Raising a 2-RDM bound without knowing the answer: 10 electrons in 7 orbitals of carbon suboxide with its C2–C3–C4 angle at 95°

Carbon suboxide (C₃O₂, SMILES O=C=C=C=O, with its heavy atoms numbered from the left), with its C2–C3–C4 angle set to 95°. Bond lengths in Å: O1–C2, C4–O5 1.16; C2–C3, C3–C4 1.27. We keep 10 electrons in 7 localized RHF/6-31G orbitals, and freeze the other 24. Filled in the mean field: 1 = sp(O5), 2 = π(O1–C2), 3 = π(C4–O5), 4 = π(C2–C3–C4), 5 = σ(C2–C3–C4). Empty: 6 = π*(O1–C2–C3), 7 = π*(C3–C4–O5).

H = Σ h_pq E_pq + ½ Σ (pq|rs)(E_pq E_rs − δ_qr E_ps), where E_pq = a_p†a_q + b_p†b_q, and a and b annihilate up and down electrons. Our bounds are for this finite model, defined by these rounded integrals, with h_pq = h_qp, (pq|rs) = (qp|rs) = (rs|pq) and all others zero. Repulsion integrals under 12 were replaced by their mean field. All energies are in millihartree.
h11 = −4122, h22 = −2887, h33 = −3815, h44 = −3265, h55 = −3169, h66 = −2731, h77 = −3156, h15 = −4, h23 = 7, h24 = −76, h26 = 149, h27 = −80, h34 = −100, h36 = 67, h37 = −208, h46 = −61, h47 = 91, h67 = 72
(11|11) = 887, (11|22) = 147, (11|33) = 654, (11|44) = 215, (11|55) = 197, (11|66) = 174, (11|77) = 403, (22|22) = 653, (22|33) = 168, (22|44) = 265, (22|55) = 236, (22|66) = 451, (22|77) = 207, (33|33) = 653, (33|44) = 265, (33|55) = 236, (33|66) = 207, (33|77) = 451, (44|44) = 450, (44|55) = 416, (44|66) = 394, (44|77) = 394, (55|55) = 507, (55|66) = 358, (55|77) = 358, (66|66) = 506, (66|77) = 291, (77|77) = 506
(13|13) = 86, (17|17) = 33, (24|24) = 16, (26|26) = 111, (34|34) = 16, (37|37) = 111, (45|45) = 29, (46|46) = 84, (47|47) = 84, (56|56) = 19, (57|57) = 19, (67|67) = 25
(11|23) = 14, (11|26) = −16, (11|27) = 28, (11|34) = 12, (11|36) = −46, (11|37) = 187, (11|46) = 15, (11|47) = −61, (11|67) = −30, (22|24) = 27, (22|26) = 136, (22|27) = −39, (22|34) = −14, (22|36) = 32, (22|37) = −23, (22|46) = −74, (22|47) = 20, (22|67) = −27, (33|24) = −14, (33|26) = −23, (33|27) = 32, (33|34) = 27, (33|36) = −39, (33|37) = 136, (33|46) = 20, (33|47) = −74, (33|67) = −27, (44|26) = −65, (44|37) = −65, (44|46) = 35, (44|47) = 35, (44|67) = 35, (55|24) = −13, (55|26) = −55, (55|34) = −13, (55|37) = −55, (55|46) = 61, (55|47) = 61, (55|67) = 53, (66|24) = 34, (66|26) = −22, (66|27) = −14, (66|34) = −25, (66|36) = 28, (66|37) = −42, (66|46) = −60, (66|47) = 54, (77|24) = −25, (77|26) = −42, (77|27) = 28, (77|34) = 34, (77|36) = −14, (77|37) = −22, (77|46) = 54, (77|47) = −60
(13|17) = 50, (24|46) = −34, (26|27) = −19, (26|47) = −12, (26|67) = −14, (27|47) = −19, (34|47) = −34, (36|37) = −19, (36|46) = −19, (37|46) = −12, (37|67) = −14, (45|56) = 18, (45|57) = 18, (46|67) = 32, (47|67) = 32, (56|57) = 15

We want a good lower bound on the energy E of the lowest singlet, and will compare with a trial state only at the end. The variational 2-RDM (two-electron reduced density matrix) lower bound, or bootstrap, is a semidefinite program. Its unknowns are the one- and two-body moments (expectation values), and it minimizes ⟨H⟩ under conditions that the true state meets. The moments that it finds, the minimizer, need not be those of any state. They can be taken real, and averaged over spin rotations and the changes of orbitals' signs that leave H unchanged. We start with the sum rules ⟨N⟩ = 10, ⟨E_pq N⟩ = 10⟨E_pq⟩ and ⟨S²⟩ = 0, and with ⟨O†O⟩ ≥ 0 for every O that removes two electrons (the P condition), adds two (Q) or moves one (G). At each step we try further conditions, going on to larger ones, up to a limit, if none gains much. We shortlist them by their results, and from that list keep the cheapest that gains at least nine tenths as much as the best.

For orbital 1, say, n1 = E11, m1 = 2 − n1, S1 is its spin, and z1, s1 and d1 project on zero, single and double occupation. Numbers are computed in floating point unless they are called proved. Proved bounds are rounded outwards. Unproved energies and gains can be off by 1 in their last digit, as we round them so that they add up. Working uses the printed numbers, an expectation value given without working uses the unrounded moments, and a 0 may be a small number rounded.

Step 1. P, Q and G give −20509.425. We show a few of the moments, rounded, in units of 10⁻⁴.
moment | meaning | minimizer
n6 | electrons in π*(O1–C2–C3) | 497
n7 | electrons in π*(C3–C4–O5) | 493
m4 | holes in π(C2–C3–C4) | 331
m2n6 | holes in π(O1–C2) times electrons in π*(O1–C2–C3) | 534
m3n7 | holes in π(C4–O5) times electrons in π*(C3–C4–O5) | 526
m4n6 | holes in π(C2–C3–C4) times electrons in π*(O1–C2–C3) | 481
S6·S7 | spin correlation of π*(O1–C2–C3) and π*(C3–C4–O5) | −33
S3·S4 | spin correlation of π(C4–O5) and π(C2–C3–C4) | −14
S2·S4 | spin correlation of π(O1–C2) and π(C2–C3–C4) | −13
E62² | a pair from π(O1–C2) to π*(O1–C2–C3) | −2061
E73² | a pair from π(C4–O5) to π*(C3–C4–O5) | −2040
E64² | a pair from π(C2–C3–C4) to π*(O1–C2–C3) | −1653

Erdahl's T1 condition is ⟨O†O + OO†⟩ ≥ 0 for any sum O of products of three annihilators. The three-body terms cancel. T2 is like T1, but for products of a creator followed by two annihilators. The negative eigenvalues of the whole T1 matrix, over spin orbitals, add up to −706 in those units, with most weight on products of the orbitals 466 (10%), 477 (10%), 467 (9%) and 246 (8%). Those of T2 add up to −5180, led by 2†47 (3%), 3†46 (3%), 6†47 (3%) and 7†46 (3%).

Braces limit O to some orbitals. Three sets in braces give the orbitals for each of O's three factors. Doublet or quartet limits O to that spin. We can ask that a few orbitals have a positive reduced density matrix, with only the electron numbers and spins that the other orbitals can complete. Its higher moments are new unknowns, shared with any other condition on those orbitals.
A condition's cost is its number of Lagrange multipliers: one for an equation or inequality, and r(r + 1)/2 for each spin block with r rows, which makes 3724 for P, Q and G. Its least eigenvalue is that of its matrix at the current minimizer, in the moments' units, with a row for each distinct product of operators. Its gain is the rise in the bound when we add it and solve again. A density matrix has a row for each allowed state. Higher moments are chosen to make the least eigenvalue as large as possible, even where kept conditions share them.
To search for good orbitals for a type of condition, we estimate the gains of many choices, solve with up to three of the most promising, and list the best. Other candidates may just take the orbitals of a numbered test. In all we solve with 11 conditions, and list 4.
condition | cost | least eigenvalue | gain
density matrix of {4,6,7} | 91 | −5.8 | 1.689
quartet T2 on {2,4,6,7} | 300 | −51 | 1.990
quartet T2 on {2,3,4,6,7}†{3,6,7}{4,6,7} | 465 | −58 | 2.582
doublet T1 on {2,4,6,7}{2,4,6,7}{3,4,6,7} | 666 | −63 | 2.360
We keep quartet T2 on {2,3,4,6,7}†{3,6,7}{4,6,7}, and the bound rises to −20506.843.

Step 2. From here on we mostly pick moments that have changed a lot, or that a test below depends on.
moment | meaning | last minimizer | minimizer
m3m4 | holes in π(C4–O5) times holes in π(C2–C3–C4) | 161 | 30
n6n7 | electrons in π*(O1–C2–C3) times electrons in π*(C3–C4–O5) | 396 | 213
S2·S5 | spin correlation of π(O1–C2) and σ(C2–C3–C4) | 0 | 4
E42 | an electron from π(O1–C2) to π(C2–C3–C4) | 86 | 93
E35E52 | electrons from σ(C2–C3–C4) to π(C4–O5) and from π(O1–C2) to σ(C2–C3–C4) | −3 | 8

The negative eigenvalues of T1 add up to −260, led by 266 (14%), 466 (10%), 477 (9%) and 377 (9%). Those of T2 add up to −2019, led by 4†26 (5%), 2†47 (4%), 4†27 (3%) and 7†26 (3%).

To find the numbered tests, we scan thousands of simple inequalities at the minimizer, and pick a few that it breaks, favouring short ones with a large estimated gain.

T2′ extends T2 by letting each of its two squares add its own single annihilators, on any of the same orbitals, to O.
(1) This tests the spins and occupations of π(O1–C2) and σ(C2–C3–C4) with the T2′ operators u = a5E52, v = m5a2 and w = a5E53, writing (u,v) for ⟨u†v + vu†⟩.
(u,u) = ⟨m5 − z5 − 2 S2·S5⟩ = 36 − 16 − 2(4) = 12
(v,v) = ⟨m5 + 2 z5⟩ = 36 + 2(16) = 68
(w,w) = ⟨m5 − z5 − 2 S3·S5⟩ = 36 − 16 − 2(−1) = 22
(u,v) = ⟨½ m5 + z5⟩ = ½(36) + 16 = 34
(u,w) = ⟨−½ E32m5 + E35E52⟩ = −½(3) + 8 = 6.5
(v,w) = 0
For O = 4u − 2v − w, (O,O) = 16(12) + 4(68) + 22 − 16(34) − 8(6.5) + 4(0) = −110, which is impossible.

(2) W = S5·S6 − 3 S2·S5 vanishes unless σ(C2–C3–C4) has an unpaired electron. If only orbital 6 has one too, W ≥ −¾, and if only 2 has, W ≥ −¾. If both have, W is −½ in the quartet and ½ ± ½√13 in the doublets. So, rounding down, W ≥ −(11/8) s5.
⟨(11/8) s5 + S5·S6 − 3 S2·S5⟩ = (11/8)(3) + (−2) − 3(4) ≈ −9.9, which is impossible.

We solve with 22 conditions, and list 12.
condition | cost | least eigenvalue | gain
density matrix of {2,5,6} | 91 | −0.50 | 0.044
(2) for every choice of orbitals | 210 | – | 0.043
doublet T1 on {2,4}{2,6}{3,4,6,7} | 253 | −19 | 0.303
quartet T2 on {2,4,6,7} | 300 | −27 | 0.387
density matrix of {2,4,6,7} | 507 | −2.2 | 1.070
T2′ on {2,3,5} | 606 | −7.0 | 0.048
quartet T2 on {2,3,4,7}†{2,4,6,7}{3,4,6,7} | 820 | −25 | 0.941
T1 on {2,3,4,6,7} | 875 | −31 | 0.672
T1 on {2,3,5,6}{2,3,4,6,7}{2,3,4,6,7} | 2226 | −22 | 0.686
doublet T1 on {2,3,4,5,6,7} | 2485 | −31 | 0.996
T1 on {2,3,4,5,6,7} | 2695 | −31 | 0.996
T2 on {2,4,6,7}†{2,3,4,6}{2,3,4,6,7} | 5476 | −46 | 1.084
We keep the density matrix of {2,4,6,7}, and the bound rises to −20505.773.

Step 3. The unit is now 10⁻⁵.
moment | meaning | last minimizer | minimizer
m1 | holes in sp(O5) | 41 | 39
m2m4 | holes in π(O1–C2) times holes in π(C2–C3–C4) | 1019 | 337
n6n7 | electrons in π*(O1–C2–C3) times electrons in π*(C3–C4–O5) | 2131 | 1075
S1·S6 | spin correlation of sp(O5) and π*(O1–C2–C3) | −5 | −7
E73² | a pair from π(C4–O5) to π*(C3–C4–O5) | −19139 | −19293

The negative eigenvalues of T1 add up to −794, led by 377 (17%), 566 (15%), 477 (14%) and 266 (13%). Those of T2 add up to −5903, led by 4†56 (5%), 3†57 (4%), 2†47 (3%) and 4†46 (3%).

(3) An odd number of electrons in π*(O1–C2–C3) leaves a net spin. With Y = n6 − 1 and T = 2 S1 + S6, Y + 2Tz is odd, so its square is at least 1, and averaging over rotations gives 3Y² + 4T² ≥ 3.
⟨Y²⟩ = ⟨1 − n6 + 2 d6⟩ = 100000 − 4278 + 2(1793) = 99308
⟨T²⟩ = ⟨3 s1 + ¾ s6 + 4 S1·S6⟩ = 3(1) + ¾(692) + 4(−7) = 494
⟨3Y² + 4T² − 3⟩ = 3(99308) + 4(494) − 300000 = −100, which is impossible.

We solve with 13 conditions, and list 9.
condition | cost | least eigenvalue | gain
(3) alone | 1 | – | 0.008
density matrix of {1,6} | 15 | −1.1 | 0.008
density matrix of {3,4,6,7} | 507 | −6.8 | 0.581
doublet T1 on {2,3,4,6}{2,3,4,6,7}{3,4,5,6,7} | 2080 | −99 | 0.178
quartet T2 on {2,3,4,5,6,7} | 4095 | −73 | 0.504
T2 on {2,4,6,7}†{2,3,4,6}{2,3,4,6,7} | 5476 | −65 | 0.292
all of T1 | 6958 | −111 | 0.351
T2′ on {2,3,4,6,7} | 10455 | −170 | 0.697
quartet T2 | 10878 | −73 | 0.522
We keep T2′ on {2,3,4,6,7}, and the bound rises to −20505.076.

Step 4. The unit is now 10⁻⁴.
moment | meaning | last minimizer | minimizer
n7 | electrons in π*(C3–C4–O5) | 427 | 406
m5n6 | holes in σ(C2–C3–C4) times electrons in π*(O1–C2–C3) | 46 | 25
n6n7 | electrons in π*(O1–C2–C3) times electrons in π*(C3–C4–O5) | 108 | 59
E65² | a pair from σ(C2–C3–C4) to π*(O1–C2–C3) | −312 | −352
E71² | a pair from sp(O5) to π*(C3–C4–O5) | −271 | −286

The negative eigenvalues of T1 add up to −7, led by 377 (49%), 266 (41%), 466 (3%) and 477 (3%). Those of T2 add up to −14, led by 1†35 (7%), 5†17 (6%), 6†66 (6%) and 7†77 (6%).

We solve with 7 conditions, and list 6.
condition | cost | least eigenvalue | gain
density matrix of {1,5,6,7} | 507 | −0.04 | 0.004
density matrix of {3,4,6,7} | 507 | −0.01 | 0.017
density matrices of {1,2,4,5} and {1,5,6,7} | 1014 | −0.04 | 0.004
all of T1 | 6958 | −1.9 | 0.033
quartet T2 | 10878 | −0.27 | 0.002
T2′ on {1,2,3,4,6,7} | 30201 | −0.92 | 0.063
The last addition has cut the gain of the density matrix of {3,4,6,7} from 0.581 to 0.017. We keep T2′ on {1,2,3,4,6,7}, and the bound rises to −20505.013.

We stop here, as the conditions' gains have become small next to their total so far.

How much is still missing? The bound has risen by 4.412, while the sum of T2's negative eigenvalues, in units of 10⁻⁴, has gone from −5180 to −6. But that sum can't see what T2 itself misses, so a small one doesn't mean a small gap. To know, we need an upper bound.
A configuration lists the number of electrons in each orbital. The upper bound comes from a trial state, here the lowest singlet eigenvector, at −20504.956. Its main configurations, with their weights rounded down, are 2222200 95.8%, 2022220 0.92%, 2202202 0.90%, 2220220 0.58%, 2220202 0.58%, 2211220 0.13%. So the gap was 4.469 and is now 0.057, with 99% of it closed.

These four additions cost 41628. Leaving out each addition in turn would lose 0.000, 0.002, 0.000 and 0.063. So T2′ on {2,3,4,6,7}, for one, could now be dropped. For comparison, P, Q and G would leave 1.266 with all of T1 at a cost of 6958, or 0.033 with all of T2′ at a cost of 74781.

For the conditions that we kept, the Lagrange multipliers write H as a constant plus terms with nonnegative expectation values (a sum-of-squares certificate, too long to print). Rounding them and the trial state, checking in exact arithmetic and rounding the result outwards proves −20505.013 ≤ E ≤ −20504.956.
Evaluating the certificate in the trial state shows where the remaining gap is, rounded so as to add up: 0.003 in P, 0.014 in Q, 0.009 in G, 0.001 in the density matrix of {2,4,6,7} and 0.030 in T2′ on {1,2,3,4,6,7}. The other conditions have under 0.001 each.